Ground-state bootstrap of a Fermi–Pasta–Ulam–Tsingou chain with fixed ends

On the whole of ℝ², with ħ = 1, H = ½(p_x² + p_y²) + V and
  V = −0.5[x² + (y − x)² + y²] + [x⁴ + (y − x)⁴ + y⁴].
Bound the ground energy E₀ on both sides.

Bounds, including derived ones, are rounded outwards (lower ones down, upper ones up). Widths and growth factors come from the printed numbers, and keep two significant digits.

Expanded, V = 2x⁴ − 4x³y + 6x²y² − 4xy³ + 2y⁴ − x² + xy − y². The ground state is invariant under (x, y) → (−x, −y) and (x, y) → (y, x). The partial derivatives of V are
  V_x = 8x³ − 12x²y + 12xy² − 4y³ − 2x + y
  V_y = −4x³ + 12x²y − 12xy² + 8y³ + x − 2y
Stationarity, ⟨[H, O]⟩ = 0, gives
  O = xp_x: ⟨p_x²⟩ = 8⟨x⁴⟩ − 12⟨x³y⟩ + 12⟨x²y²⟩ − 4⟨xy³⟩ − 2⟨x²⟩ + ⟨xy⟩
So E₀ = ⟨ε⟩, with ε = 6x⁴ − 12x³y + 18x²y² − 12xy³ + 6y⁴ − 2x² + 2xy − 2y².

Every state has ⟨O†O⟩ ≥ 0, and the ground state also has ⟨O†[H, O]⟩ ≥ 0, as O cannot lower its energy. For O = ∂_x + W, with a polynomial W, these are ⟨P⟩ ≥ 0 and ⟨N⟩ ≥ 0, where
  P = xV_x + W² − W_x, N = ½V_xx − 2WV_x + 0.5|∇W|², and likewise in the other variables.

From below:
  O = ∂_x + 1.6x − 0.4y: P₁ = 8x⁴ − 12x³y + 12x²y² − 4xy³ + 0.56x² − 0.28xy + 0.16y² − 1.6
  O = ∂_y − 0.4x + 1.6y: P₂ = −4x³y + 12x²y² − 12xy³ + 8y⁴ + 0.16x² − 0.28xy + 0.56y² − 1.6
  ε − 0.5P₁ − 0.5P₂ = 2x⁴ − 4x³y + 6x²y² − 4xy³ + 2y⁴ − 2.36x² + 2.28xy − 2.36y² + 1.6
This equals 0.84 + vᵀGv, where the positive pivots of G's Gaussian elimination show that it is a sum of squares:
  v = (y², xy, x², 1), G = [2, −2, 1.9, −1.18; −2, 2.2, −2, 1.14; 1.9, −2, 2, −1.18; −1.18, 1.14, −1.18, 0.76], pivots ≈ 2.0, 0.20, 0.15, 0.013
Hence E₀ ≥ 0.84.

From above:
  O = ∂_x + 3.4x − 0.4y: N₃ = −54.4x⁴ + 88x³y − 91.2x²y² + 36.8xy³ − 3.2y⁴ + 25.6x² − 20.4xy + 6.8y² + 4.86
  O = ∂_y − 0.4x + 3.4y: N₄ = −3.2x⁴ + 36.8x³y − 91.2x²y² + 88xy³ − 54.4y⁴ + 6.8x² − 20.4xy + 25.6y² + 4.86
  −ε − 0.135N₃ − 0.135N₄ = 1.776x⁴ − 4.848x³y + 6.624x²y² − 4.848xy³ + 1.776y⁴ − 2.374x² + 3.508xy − 2.374y² − 1.3122
This equals −2.2 + vᵀGv:
  v = (y², xy, x², 1), G = [1.776, −2.424, 1.5, −1.187; −2.424, 3.624, −2.424, 1.754; 1.5, −2.424, 1.776, −1.187; −1.187, 1.754, −1.187, 0.8878], pivots ≈ 1.8, 0.32, 0.059, 0.027
Hence E₀ ≤ 2.2.

Give weight 1 to x and y and weight 2 to each momentum. Both conditions, for all O up to a total weight, and stationarity, for products of two such O, form a semidefinite program in the moments. Its least and greatest ⟨H⟩ bound E₀, and its duals are checked exactly. The width between the bounds is relative to the zero-point energy, E₀ − min V ≈ 1.49.

constraints | free moments | lower | upper | width | seconds
⟨V⟩ with position moments only | 5 | −0.1251 | none | — | 0.03
weight 2, without ⟨O†[H, O]⟩ ≥ 0 | 5 | 0.89 | none | — | 0.03
weight 2 (8 operators) | 5 | 0.89 | 2.01 | 0.75 | 0.06
weight 3 (16 operators) | 10 | 1.3624 | 1.441 | 0.053 | 0.08
weight 4 (30 operators) | 16 | 1.368622 | 1.36958 | 6.4×10⁻⁴ | 0.1
weight 5 (50 operators) | 25 | 1.36864025 | 1.3686425 | 1.5×10⁻⁶ | 0.2
weight 6 (80 operators) | 35 | 1.36864033 | 1.36864035 | 1.3×10⁻⁸ | 0.6

Trial states give E₀ ≤ 1.54 (Hartree product) and E₀ ≤ 1.36864034 (44 oscillator states a variable). The bootstrap's upper bound passes the first at weight 3.

With constraints left out at weight 4, each bound's distance from the opposite end of the best interval, [1.36864033, 1.36864034], grows by the factor in brackets:

restriction | lower | upper
momenta appear in no product | 1.352 (×910) | 2.00 (×670)
no product of two momenta | 1.36837 (×15) | 1.3699 (×1.3)
no O above weight 2 mixes variables | 1.330 (×2100) | 1.463 (×100)
⟨O†O⟩ only without momenta | 1.07 (×16000) | 1.396 (×29)
⟨O†O⟩ only to weight 3 | 1.3649 (×200) | 1.390 (×23)

The same constraints bound other means. The further columns are uncertified.

mean of | certified at weight 4 | a loose optimum at weight 2, without ⟨O†[H, O]⟩ ≥ 0 | Hartree product state
x² | [0.27221, 0.27258] | 0.34 | 0.22
xy | [0.08977, 0.09004] | 0.091 | 0 within 10⁻⁴
x⁴ | [0.20108, 0.20129] | 0.19 | 0.13
p_x² | [1.06409, 1.06464] | 0.79 | 1.17

The covariance of x and y is in [0.08977, 0.09004], so they are correlated. O = x + y − 0.07x³ − 0.06x²y − 0.06xy² − 0.07y³ has zero mean, ⟨O[H, O]⟩ ≤ 0.8487 and ⟨O²⟩ ≥ 0.6192, so E₁ − E₀ ≤ 1.371 (diagonalization gives 1.367). The variance of x is at least 0.272, so the dipole sum rule makes its polarizability at least 4 × 0.272² ≥ 0.295.